N-representability conditions along a potential curve: starting from one C=C bond and one Si–C σ bond of the molecule C1=CC2(CC2)[SiH2]1 with its C1–C2 bond stretched to 1.50 Å

We compare three geometries.
A. The molecule C₅H₈Si (SMILES C1=CC2(CC2)[SiH2]1, with its heavy atoms numbered from the left), with its C1–C2 bond stretched from 1.34 to 1.50 Å. Bond lengths in Å: C1–Si 1.87.
B. The molecule C₅H₈Si, with its C1–C2 bond stretched from 1.34 to 1.70 Å. Bond lengths in Å: C1–Si 1.86.
C. The molecule C₅H₈Si, with its C1–C2 bond stretched from 1.34 to 1.90 Å. Bond lengths in Å: C1–Si 1.84.

We keep 6 electrons in 6 atom-centred combinations of RHF/6-31G orbitals, and freeze the other 46. They are 1 = sp(C1→C2), 2 = sp(C2→C1), 3 = sp(C1→Si), 4 = sp(Si→C1), 5 = p(C1), 6 = p(C2).

H = Σ h_pq E_pq + ½ Σ (pq|rs)(E_pq E_rs − δ_qr E_ps), where E_pq = a_p†a_q + b_p†b_q, and a and b annihilate up and down electrons. Our bounds are for this finite model, defined by these rounded integrals, with h_pq = h_qp, (pq|rs) = (qp|rs) = (rs|pq) and all others zero. Repulsion integrals under 6 were replaced by their mean field. All energies are in millihartree. H leaves out the nuclear repulsion and the frozen electrons' energy, which change with the geometry, so only the gaps can be compared between geometries. Each integral is given at A/B/C.
h11 = −2785/−2648/−2531, h22 = −2466/−2315/−2170, h33 = −2710/−2676/−2664, h44 = −1714/−1713/−1714, h55 = −2462/−2358/−2265, h66 = −2067/−1943/−1804, h12 = −463/−306/−205, h13 = −168/−186/−173, h14 = −125/−109/−84, h23 = −89/−88/−80, h24 = −47/−36/−30, h34 = −345/−368/−386, h56 = −58/−22/−12
(11|11) = 794/739/689, (11|22) = 496/438/387, (11|33) = 605/594/591, (11|44) = 303/304/307, (11|55) = 578/545/515, (11|66) = 368/331/296, (22|22) = 808/760/715, (22|33) = 357/327/305, (22|44) = 239/233/229, (22|55) = 366/331/301, (22|66) = 597/572/550, (33|33) = 757/768/777, (33|44) = 380/385/390, (33|55) = 561/549/536, (33|66) = 287/267/249, (44|44) = 454/454/455, (44|55) = 304/306/308, (44|66) = 216/211/208, (55|55) = 563/533/504, (55|66) = 303/277/253, (66|66) = 587/571/561
(12|12) = 13/12/10, (13|13) = 57/59/65, (14|14) = 0/0/6, (15|15) = 60/49/39, (26|26) = 67/59/55, (34|34) = 15/15/14, (35|35) = 62/63/64, (45|45) = 8/10/12, (56|56) = 6/0/0
(11|12) = 13/0/0, (11|13) = 34/43/44, (11|14) = 24/23/20, (11|23) = 6/7/6, (11|56) = −15/−14/−11, (22|12) = 15/6/0, (22|13) = 29/36/39, (22|14) = 18/18/18, (22|23) = −21/−11/0, (22|34) = 0/6/7, (22|56) = −15/−16/−16, (33|12) = −11/−15/−19, (33|13) = 27/20/12, (33|14) = 8/6/0, (33|23) = 22/16/9, (33|34) = 19/20/20, (33|56) = −20/−19/−15, (44|13) = 16/12/7, (44|14) = −8/−9/−8, (44|23) = 9/7/0, (44|34) = 28/27/26, (55|12) = 0/−6/−9, (55|13) = 16/16/14, (55|14) = 15/13/11, (55|23) = 12/9/7, (55|34) = 8/10/11, (55|56) = −15/−14/−10, (66|12) = 0/0/−6, (66|13) = 21/24/26, (66|14) = 13/13/13, (66|23) = −16/−10/−6, (66|56) = −18/−19/−19
(12|13) = 0/6/6, (13|23) = 0/0/−6, (15|26) = 18/14/10, (15|35) = 30/25/20, (15|45) = 8/7/6, (26|35) = 8/7/6, (35|45) = 9/11/13

We want one set of conditions that bounds the energy E of the lowest singlet well at all three geometries. Which are needed where? The variational 2-RDM (two-electron reduced density matrix) lower bound, or bootstrap, is a semidefinite program. Its unknowns are the one- and two-body moments (expectation values), and it minimizes ⟨H⟩ under conditions that the true state meets. The moments that it finds, the minimizer, need not be those of any state. They can be taken real, and averaged over spin rotations and the changes of orbitals' signs that leave H unchanged. We start with the sum rules ⟨N⟩ = 6, ⟨E_pq N⟩ = 6⟨E_pq⟩ and ⟨S²⟩ = 0, and with ⟨O†O⟩ ≥ 0 for every O that removes two electrons (the P condition), adds two (Q) or moves one (G). At each step we try further conditions, going on to larger ones, up to a limit, if none gains much. We shortlist them by their results, and from that list keep the cheapest that lowers the largest gap at least two thirds as much as the best.

For orbital 1, say, α1 = a1†a1, β1 = b1†b1, α1′ = 1 − α1, n1 = E11, m1 = 2 − n1, q1 = n1 − 1, S1 is its spin, and s1 projects on single occupation. Numbers are computed in floating point unless they are called proved. Proved bounds are rounded outwards. Unproved energies and gains can be off by 1 in their last digit, as we round them so that they add up. Working uses the printed numbers, an expectation value given without working uses the unrounded moments, and a 0 may be a small number rounded.

The upper bounds come from trial states. Their main configurations are given as the number of electrons in each orbital, with their weights rounded down.
At A, the lowest singlet eigenvector is at −9866.944, with 111111 21.7%, 112011 13.3%, 201111 8.3%, 021111 7.1%, 111120 6.0%, 022011 5.2%.
At B, the lowest singlet eigenvector is at −9310.596, with 111111 23.8%, 112011 15.3%, 201111 8.2%, 021111 6.4%, 111120 5.9%, 022011 5.2%.
At C, the lowest singlet eigenvector is at −8896.650, with 111111 25.0%, 112011 16.9%, 201111 7.5%, 111120 6.5%, 021111 5.4%, 022011 4.9%.

Step 1. P, Q and G leave gaps of 4.956, 6.342 and 7.863.

We look at A. We show a few of the moments, rounded, in units of 10⁻⁵. We mostly pick ones that differ a lot from the trial state's, or that a test below depends on.
moment | meaning | trial state | minimizer
S1·S3 | spin correlation of sp(C1→C2) and sp(C1→Si) | 1086 | 1422
S2·S4 | spin correlation of sp(C2→C1) and sp(Si→C1) | 1090 | 1453
S2·S5 | spin correlation of sp(C2→C1) and p(C1) | −2935 | −3316
S3·S4 | spin correlation of sp(C1→Si) and sp(Si→C1) | −40904 | −41925
S3·S6 | spin correlation of sp(C1→Si) and p(C2) | −1992 | −2246
E31 | an electron from sp(C1→C2) to sp(C1→Si) | −177 | −227
E41 | an electron from sp(C1→C2) to sp(Si→C1) | 41 | 143
Against the trial state, the minimizer changes the terms of H that move no electrons by −8.80. Among the others, it saves most on moving an electron from sp(C1→C2) to sp(C1→Si) (−0.79), then an electron from sp(C1→C2) to sp(Si→C1) (−0.31), then a pair from sp(C1→C2) to sp(C1→Si) (−0.26).

To find the numbered tests, we scan thousands of simple inequalities at the minimizer, and pick a few that it breaks, favouring short ones with a large estimated gain.

(1) An odd number of electrons in sp(C1→Si), sp(Si→C1) and p(C2) leaves a net spin. With Y = q3 + q4 − q6 and T = S3 + S4 + S6, Y + 2Tz is odd, so its square is at least 1, and averaging over rotations gives 3Y² + 4T² ≥ 3.
⟨Y²⟩ = ⟨3 − s3 − s4 − s6 + 2 q3q4 − 2 q3q6 − 2 q4q6⟩ = 300000 − 55971 − 56021 − 68637 + 2(−43964) − 2(1096) − 2(−1087) = 31425
⟨T²⟩ = ⟨¾ s3 + ¾ s4 + ¾ s6 + 2 S3·S4 + 2 S3·S6 + 2 S4·S6⟩ = ¾(55971) + ¾(56021) + ¾(68637) + 2(−41925) + 2(−2246) + 2(2055) ≈ 51240
⟨3Y² + 4T² − 3⟩ = 3(31425) + 4(51240) − 300000 = −765, which is impossible. The trial state gives 1433.

We look at B. The unit is now 10⁻⁴.
moment | meaning | trial state | minimizer
s5 | p(C1) singly occupied | 7132 | 7271
s6 | p(C2) singly occupied | 7132 | 7268
S3·S4 | spin correlation of sp(C1→Si) and sp(Si→C1) | −4027 | −4142
E31 | an electron from sp(C1→C2) to sp(C1→Si) | 127 | 116
E41 | an electron from sp(C1→C2) to sp(Si→C1) | −201 | −183
Against the trial state, the minimizer changes the terms of H that move no electrons by −11.22. Among the others, it saves most on moving an electron from sp(C1→C2) to sp(C1→Si) (−0.56), then an electron from sp(C1→C2) to sp(Si→C1) (−0.37), then a pair from sp(C1→Si) to p(C1) (−0.27).

Erdahl's T1 condition is ⟨O†O + OO†⟩ ≥ 0 for any sum O of products of three annihilators. The three-body terms cancel.
(2) This tests the amplitude for moving two electrons from sp(C1→Si) and sp(Si→C1) to p(C1) and p(C2) with the T1 operators u = a3a4b5, v = a5b5a6 and w = a3b4a5, writing (u,v) for ⟨u†v + vu†⟩.
(u,u) = ⟨α3α4β5 + α3′α4′β5′⟩ = ⟨¼ + ¼ q3q4 + ¼ q3q5 + ¼ q4q5 + ⅓ S3·S4 − ⅓ S3·S5 − ⅓ S4·S5⟩ = 2500 + ¼(−4457) + ¼(53) + ¼(−55) + ⅓(−4142) − ⅓(226) − ⅓(−234) = 7.25
(v,v) = ⟨α5β5α6 + α5′β5′α6′⟩ = ⟨½ − ½ s5 + ½ q5q6⟩ = 5000 − ½(7271) + ½(−2728) = 0.5
(w,w) = ⟨α3β4α5 + α3′β4′α5′⟩ = ⟨¼ + ¼ q3q4 + ¼ q3q5 + ¼ q4q5 − ⅓ S3·S4 + ⅓ S3·S5 − ⅓ S4·S5⟩ = 2500 + ¼(−4457) + ¼(53) + ¼(−55) − ⅓(−4142) + ⅓(226) − ⅓(−234) ≈ 2919
(u,v) = ⟨−a5†a6†a4a3⟩ = ⟨−⅙ E53E64 + ⅙ E63E54⟩ = −⅙(142) + ⅙(118) = −4
(u,w) = ⟨−a4†b5†b4a5⟩ = ⟨⅔ S4·S5⟩ = ⅔(−234) = −156
(v,w) = ⟨−a6†b5†b4a3⟩ = ⟨−⅙ E53E64 − ⅓ E63E54⟩ = −⅙(142) − ⅓(118) = −63
For O = 14u + 12v + w, (O,O) = 196(7.25) + 144(0.5) + 2919 + 336(−4) + 28(−156) + 24(−63) = −2812, which is impossible. The trial state gives 3157. Mixing in 2812/5969 ≈ 47% of the trial state would repair it, so alone it can close at most that much of the gap.

We look at C.
moment | meaning | trial state | minimizer
q2q5 | excess electrons in sp(C2→C1) times excess electrons in p(C1) | 909 | 1028
S2·S4 | spin correlation of sp(C2→C1) and sp(Si→C1) | 148 | 190
S3·S4 | spin correlation of sp(C1→Si) and sp(Si→C1) | −3960 | −4089
S3·S5 | spin correlation of sp(C1→Si) and p(C1) | 181 | 227
E62² | a pair from sp(C2→C1) to p(C2) | −205 | −295
Against the trial state, the minimizer changes the terms of H that move no electrons by −13.06. Among the others, it saves most on moving a pair from sp(C2→C1) to p(C2) (−0.50), then a pair from sp(C1→C2) to sp(C1→Si) (−0.46), then an electron from sp(C1→C2) to sp(C1→Si) (−0.45).

(3) This tests the amplitude for moving an electron from sp(C2→C1) to sp(Si→C1) with the T1 operators u = b2a3a4, v = a2b2a3 and w = a2a3b4.
(u,u) = ⟨β2α3α4 + β2′α3′α4′⟩ = ⟨¼ + ¼ q2q3 + ¼ q2q4 + ¼ q3q4 − ⅓ S2·S3 − ⅓ S2·S4 + ⅓ S3·S4⟩ = 6
(v,v) = ⟨α2β2α3 + α2′β2′α3′⟩ = ⟨½ − ½ s2 + ½ q2q3⟩ = 2035
(w,w) = ⟨α2α3β4 + α2′α3′β4′⟩ = ⟨¼ + ¼ q2q3 + ¼ q2q4 + ¼ q3q4 + ⅓ S2·S3 − ⅓ S2·S4 − ⅓ S3·S4⟩ = 2604
(u,v) = ⟨−a4†a2 + a4†a2β2 + a4†a2α3⟩ = ⟨⅙ E42 − ½ E42m2 + ⅙ E42q3 − ⅙ E32E43⟩ = −126
(u,w) = ⟨−a2†b4†b2a4⟩ = ⟨⅔ S2·S4⟩ = 127
(v,w) = ⟨b4†b2 − b4†b2α2 − b4†b2α3⟩ = ⟨−⅓ E42 + ½ E42m2 − ⅓ E42q3 − ⅙ E32E43⟩ = 37
For O = 19u + v − w, (O,O) = 361(6) + 2035 + 2604 + 38(−126) − 38(127) − 2(37) = −2883, which is impossible. The trial state gives 3555.

T2 is like T1, but for products of a creator followed by two annihilators.
(4) This tests the amplitude for moving two electrons from sp(C1→C2) and sp(C2→C1) to p(C1) and p(C2) with the T2 operators u = b5†a1a2, v = b5†a5a6 and w = b6†a2a4.
(u,u) = ⟨α1α2β5′ + α1′α2′β5⟩ = ⟨¼ + ¼ q1q2 − ¼ q1q5 − ¼ q2q5 + ⅓ S1·S2 + ⅓ S1·S5 + ⅓ S2·S5⟩ = 5
(v,v) = ⟨α5β5′α6 + α5′β5α6′⟩ = ⟨½ s5 + ⅔ S5·S6⟩ = 67
(w,w) = ⟨α2α4β6′ + α2′α4′β6⟩ = ⟨¼ + ¼ q2q4 − ¼ q2q6 − ¼ q4q6 + ⅓ S2·S4 + ⅓ S2·S6 + ⅓ S4·S6⟩ = 2906
(u,v) = ⟨a5†a6†a2a1⟩ = ⟨⅙ E51E62 − ⅙ E61E52⟩ = −28
(u,w) = ⟨a1†b6†b5a4⟩ = ⟨⅓ E14E65 + ⅙ E64E15⟩ = −166
(v,w) = 0
For O = 19u + 7v + w, (O,O) = 361(5) + 49(67) + 2906 + 266(−28) + 38(−166) + 14(0) = −5762, which is impossible. The trial state gives 2669. So alone it can close at most 5762/8431 ≈ 68% of the gap.

T2′ extends T2 by letting each of its two squares add its own single annihilators, on any of the same orbitals, to O. Braces limit O to some orbitals. Three sets in braces give the orbitals for each of O's three factors. Doublet or quartet limits O to that spin. We can ask that a few orbitals have a positive reduced density matrix, with only the electron numbers and spins that the other orbitals can complete. Its higher moments are new unknowns, shared with any other condition on those orbitals.
A condition's cost is its number of Lagrange multipliers: one for an equation or inequality, and r(r + 1)/2 for each spin block with r rows, which makes 2034 for P, Q and G. Its gain is the rise in the bound when we add it and solve again.
To search for good orbitals for a type of condition, we estimate the gains of many choices at one geometry, solve with up to three of the most promising, and list the best at that geometry. Other candidates may just take the orbitals of a numbered test. In all we solve with 28 conditions, and list 15. From a long list like this one we also drop some at random, but never the best of all at that geometry.
condition | cost | gain at A | gain at B | gain at C | largest gap
(2) alone | 1 | 0.109 | 0.158 | 0.067 | 7.796
(4) alone | 1 | 0.006 | 0.104 | 0.127 | 7.736
(2) with any coefficients | 6 | 0.117 | 0.170 | 0.069 | 7.794
(4) with any coefficients | 6 | 0.097 | 0.133 | 0.133 | 7.730
T1 on {2}{3}{2,4} | 7 | 0.091 | 0.080 | 0.141 | 7.722
T2 on {1,2}†{5,6}{5,6} | 39 | 0.065 | 0.304 | 0.612 | 7.251
(1) for every choice of orbitals | 60 | 0.044 | 0.004 | 0.000 | 7.863
T2′ on {1,2} | 81 | 0.000 | 0.000 | 0.000 | 7.863
density matrix of {3,4,6} | 105 | 0.319 | 0.243 | 0.157 | 7.706
density matrix of {2,3,4} | 105 | 0.347 | 0.343 | 0.484 | 7.379
density matrix of {1,3,4} | 105 | 0.471 | 0.420 | 0.573 | 7.290
T2 on {1,2,3,4}†{5,6}{5,6} | 146 | 0.258 | 0.542 | 0.873 | 6.990
quartet T1 | 210 | 0.511 | 0.438 | 0.576 | 7.287
T1 on {1,2,5,6} | 220 | 0.389 | 0.667 | 1.212 | 6.651
quartet T2 on {1,4,5,6}†{1,5,6}{2,5,6} | 300 | 0.314 | 0.545 | 0.890 | 6.973
We keep T2 on {1,2,3,4}†{5,6}{5,6}, and the gaps become 4.698, 5.800 and 6.990.

Step 2. The largest gap is at C.
moment | meaning | trial state | minimizer
q2q6 | excess electrons in sp(C2→C1) times excess electrons in p(C2) | −931 | −1060
S1·S3 | spin correlation of sp(C1→C2) and sp(C1→Si) | 152 | 194
S3·S4 | spin correlation of sp(C1→Si) and sp(Si→C1) | −3960 | −4086
S3·S5 | spin correlation of sp(C1→Si) and p(C1) | 181 | 230
E62² | a pair from sp(C2→C1) to p(C2) | −205 | −387

(5) This tests the amplitude for moving an electron from sp(C1→C2) to sp(C1→Si) with the T1 operators u = a1a2a6, v = a3a4a6 and w = a2a3a6.
(u,u) = ⟨α1α2α6 + α1′α2′α6′⟩ = ⟨¼ + ¼ q1q2 + ¼ q1q6 + ¼ q2q6 + ⅓ S1·S2 + ⅓ S1·S6 + ⅓ S2·S6⟩ = 6
(v,v) = ⟨α3α4α6 + α3′α4′α6′⟩ = ⟨¼ + ¼ q3q4 + ¼ q3q6 + ¼ q4q6 + ⅓ S3·S4 + ⅓ S3·S6 + ⅓ S4·S6⟩ = −2, which is already impossible
(w,w) = ⟨α2α3α6 + α2′α3′α6′⟩ = ⟨¼ + ¼ q2q3 + ¼ q2q6 + ¼ q3q6 + ⅓ S2·S3 + ⅓ S2·S6 + ⅓ S3·S6⟩ = 2286
(u,v) = ⟨a3†a4†a2a1⟩ = ⟨⅙ E31E42 − ⅙ E41E32⟩ = −5
(u,w) = ⟨a3†a1 − a3†a1α2 − a3†a1α6⟩ = ⟨⅙ E31 − ⅙ E31q2 − ⅙ E31q6 + ⅙ E21E32 + ⅙ E61E36⟩ = 169
(v,w) = ⟨a4†a2 − a4†a2α3 − a4†a2α6⟩ = ⟨⅙ E42 − ⅙ E42q3 − ⅙ E42q6 + ⅙ E32E43 + ⅙ E62E46⟩ = 56
For O = 11u + 9v − w, (O,O) = 121(6) + 81(−2) + 2286 + 198(−5) − 22(169) − 18(56) = −2866, which is impossible. The trial state gives 431.

(6) This tests the amplitude for moving an electron from sp(C2→C1) to sp(Si→C1) with the T2 operators u = a1†a3a4, v = a1†a2a3 and w = b1†b3a4.
(u,u) = ⟨α1′α3α4 + α1α3′α4′⟩ = ⟨¼ − ¼ q1q3 − ¼ q1q4 + ¼ q3q4 − ⅓ S1·S3 − ⅓ S1·S4 + ⅓ S3·S4⟩ = 10
(v,v) = ⟨α1′α2α3 + α1α2′α3′⟩ = ⟨¼ − ¼ q1q2 − ¼ q1q3 + ¼ q2q3 − ⅓ S1·S2 − ⅓ S1·S3 + ⅓ S2·S3⟩ = 5009
(w,w) = ⟨β1′β3α4 + β1β3′α4′⟩ = ⟨¼ − ¼ q1q3 − ¼ q1q4 + ¼ q3q4 − ⅓ S1·S3 + ⅓ S1·S4 − ⅓ S3·S4⟩ = 2605
(u,v) = ⟨a4†a2α1 − a4†a2α3⟩ = ⟨⅙ E42q1 − ⅙ E42q3 − ⅙ E12E41 + ⅙ E32E43⟩ = 241
(u,w) = ⟨a1†b3†b1a3⟩ = ⟨−⅔ S1·S3⟩ = −129
(v,w) = 0
For O = 20u − v + w, (O,O) = 400(10) + 5009 + 2605 − 40(241) + 40(−129) − 2(0) = −3186, which is impossible. The trial state gives 5857.

We solve with 25 conditions, and list 10.
condition | cost | gain at A | gain at B | gain at C | largest gap
(5) alone | 1 | 0.000 | 0.126 | 0.262 | 6.728
(6) with any coefficients | 6 | 0.030 | 0.037 | 0.088 | 6.902
(5) with any coefficients | 6 | 0.275 | 0.235 | 0.265 | 6.725
T2 on {1}†{3}{2,4} | 13 | 0.097 | 0.081 | 0.113 | 6.877
density matrix of {1,3,4} | 105 | 0.466 | 0.428 | 0.553 | 6.437
T2′ on {5,6}†{1,2}{5,6} | 336 | 0.022 | 0.108 | 0.119 | 6.871
T2 on {3,4,6}†{3,4}{3,4,5} | 345 | 0.336 | 0.295 | 0.348 | 6.642
T1 on {3,5}{2,4,6}{1,2,3,5} | 686 | 1.304 | 1.288 | 1.336 | 5.654
quartet T2 on {1,2,5,6}†{1,3,5,6}{2,3,5,6} | 820 | 0.701 | 0.880 | 1.214 | 5.776
T1 on {1,2,3,4,5} | 875 | 1.471 | 1.419 | 1.702 | 5.288
We keep T1 on {3,5}{2,4,6}{1,2,3,5}, and the gaps become 3.394, 4.512 and 5.654.

Step 3. The largest gap is at C.
moment | meaning | trial state | minimizer
q1q5 | excess electrons in sp(C1→C2) times excess electrons in p(C1) | −932 | −1091
q1q6 | excess electrons in sp(C1→C2) times excess electrons in p(C2) | 912 | 1060
q5q6 | excess electrons in p(C1) times excess electrons in p(C2) | −2784 | −2798
E31 | an electron from sp(C1→C2) to sp(C1→Si) | 138 | 171
E62² | a pair from sp(C2→C1) to p(C2) | −205 | −353

(7) This tests the amplitude for moving a pair from sp(C1→C2) to sp(C2→C1) with the T1 operators u = a5a6b6, v = a1b1a5 and w = a2b2a5.
(u,u) = ⟨α5α6β6 + α5′α6′β6′⟩ = ⟨½ − ½ s6 + ½ q5q6⟩ = 15
(v,v) = ⟨α1β1α5 + α1′β1′α5′⟩ = ⟨½ − ½ s1 + ½ q1q5⟩ = 1342
(w,w) = ⟨α2β2α5 + α2′β2′α5′⟩ = ⟨½ − ½ s2 + ½ q2q5⟩ = 2403
(u,v) = ⟨a6†b6†b1a1⟩ = ⟨½ E61²⟩ = −32
(u,w) = ⟨a6†b6†b2a2⟩ = ⟨½ E62²⟩ = −176
(v,w) = ⟨a2†b2†b1a1⟩ = ⟨½ E21²⟩ = 1580
For O = 5u − v + w, (O,O) = 25(15) + 1342 + 2403 − 10(−32) + 10(−176) − 2(1580) = −480, which is impossible. The trial state gives 138.

We solve with 22 conditions, and list 11.
condition | cost | gain at A | gain at B | gain at C | largest gap
(7) with any coefficients | 6 | 0.000 | 0.011 | 0.065 | 5.589
quartet T1 | 210 | 0.114 | 0.125 | 0.126 | 5.528
T2′ on {2,5,6} | 606 | 0.000 | 0.021 | 0.139 | 5.515
density matrix of {1,2,3,6} | 860 | 1.222 | 1.537 | 1.858 | 3.796
density matrix of {1,2,5,6} | 860 | 0.280 | 0.492 | 1.000 | 4.654
density matrix of {1,2,3,4} | 860 | 1.132 | 1.250 | 1.504 | 4.150
T1 on {1,2,3,5,6} | 875 | 0.335 | 0.558 | 0.889 | 4.765
density matrices of {1,2,3,4} and {1,2,3,5} | 1720 | 1.675 | 2.038 | 2.643 | 3.011
T2′ on {1,2,5,6}†{2,6}{1,2,5,6} | 1806 | 0.160 | 0.297 | 0.644 | 5.010
all of T1 | 2695 | 1.893 | 2.349 | 2.828 | 2.826
T2′ on {1,2,3,5,6}†{1,2,6}{1,2,5,6} | 4120 | 0.345 | 0.658 | 1.162 | 4.492
We keep the density matrices of {1,2,3,4} and {1,2,3,5}, and the gaps become 1.719, 2.474 and 3.011.

Step 4. The largest gap is at C.
moment | meaning | trial state | minimizer
S3·S5 | spin correlation of sp(C1→Si) and p(C1) | 181 | 210
S4·S5 | spin correlation of sp(Si→C1) and p(C1) | −191 | −221
S4·S6 | spin correlation of sp(Si→C1) and p(C2) | 181 | 209
E65 | an electron from p(C1) to p(C2) | 8136 | 8142
E62² | a pair from sp(C2→C1) to p(C2) | −205 | −342

We solve with 13 conditions, and list 8.
condition | cost | gain at A | gain at B | gain at C | largest gap
quartet T1 | 210 | 0.000 | 0.002 | 0.011 | 3.000
T2′ on {2,5,6} | 606 | 0.001 | 0.042 | 0.209 | 2.802
density matrix of {2,4,5,6} | 860 | 0.941 | 1.424 | 1.832 | 1.179
T1 on {1,2,3,5,6} | 875 | 0.110 | 0.381 | 0.624 | 2.387
quartet T2 on {1,2,5,6}†{1,3,4,5,6}{2,3,4,5,6} | 1830 | 0.187 | 0.468 | 0.735 | 2.276
all of T1 | 2695 | 0.649 | 1.007 | 1.255 | 1.756
T2 on {1,2,3,4,5,6}†{2,5,6}{1,2,5,6} | 4761 | 0.182 | 0.605 | 0.990 | 2.021
T2 on {3,4,5,6}†{1,3,5,6}{1,3,4,5,6} | 5476 | 0.215 | 0.226 | 0.231 | 2.780
We keep the density matrix of {2,4,5,6}, and the gaps become 0.778, 1.050 and 1.179.

Step 5. The largest gap is at C.
moment | meaning | trial state | minimizer
S1·S5 | spin correlation of sp(C1→C2) and p(C1) | 509 | 492
S2·S3 | spin correlation of sp(C2→C1) and sp(C1→Si) | −168 | −180
S2·S5 | spin correlation of sp(C2→C1) and p(C1) | −597 | −576
E31 | an electron from sp(C1→C2) to sp(C1→Si) | 138 | 146
E53² | a pair from sp(C1→Si) to p(C1) | −52 | −107

condition | cost | gain at A | gain at B | gain at C | largest gap
quartet T1 | 210 | 0.009 | 0.016 | 0.010 | 1.169
all of T1 | 2695 | 0.355 | 0.448 | 0.473 | 0.706
T2′ on {1,2,3,4,5} | 10455 | 0.213 | 0.289 | 0.321 | 0.858
T2′ on {1,2,3,4,5,6}†{1,3,4,5}{1,3,4,5,6} | 14076 | 0.550 | 0.692 | 0.637 | 0.542
T2′ on {1,2,3,4,5,6}†{1,2,5,6}{1,2,3,5,6} | 14076 | 0.373 | 0.448 | 0.397 | 0.782
We keep all of T1, and the gaps become 0.423, 0.602 and 0.706.

The non-parallelity error, the largest gap less the smallest, has gone from 2.907 to 0.283. For comparison, P, Q and G would leave 1.501, 2.163 and 2.826 with all of T1 at a cost of 2695, or 0.236, 0.456 and 0.792 with all of T2′ at a cost of 30201.

For the conditions that we kept, the Lagrange multipliers write H as a constant plus terms with nonnegative expectation values (a sum-of-squares certificate, too long to print). Rounding them and the trial states, checking in exact arithmetic and rounding the result outwards proves −9867.368 ≤ E(A) ≤ −9866.944, −9311.199 ≤ E(B) ≤ −9310.596 and −8897.357 ≤ E(C) ≤ −8896.650.
Evaluating the certificate in the trial state shows where the remaining gap at C is, rounded so as to add up: 0.017 in P, 0.085 in Q, 0.313 in G, 0.089 in the density matrices of {1,2,3,4} and {1,2,3,5}, 0.043 in the density matrix of {2,4,5,6} and 0.159 in all of T1. The other conditions have under 0.001 each.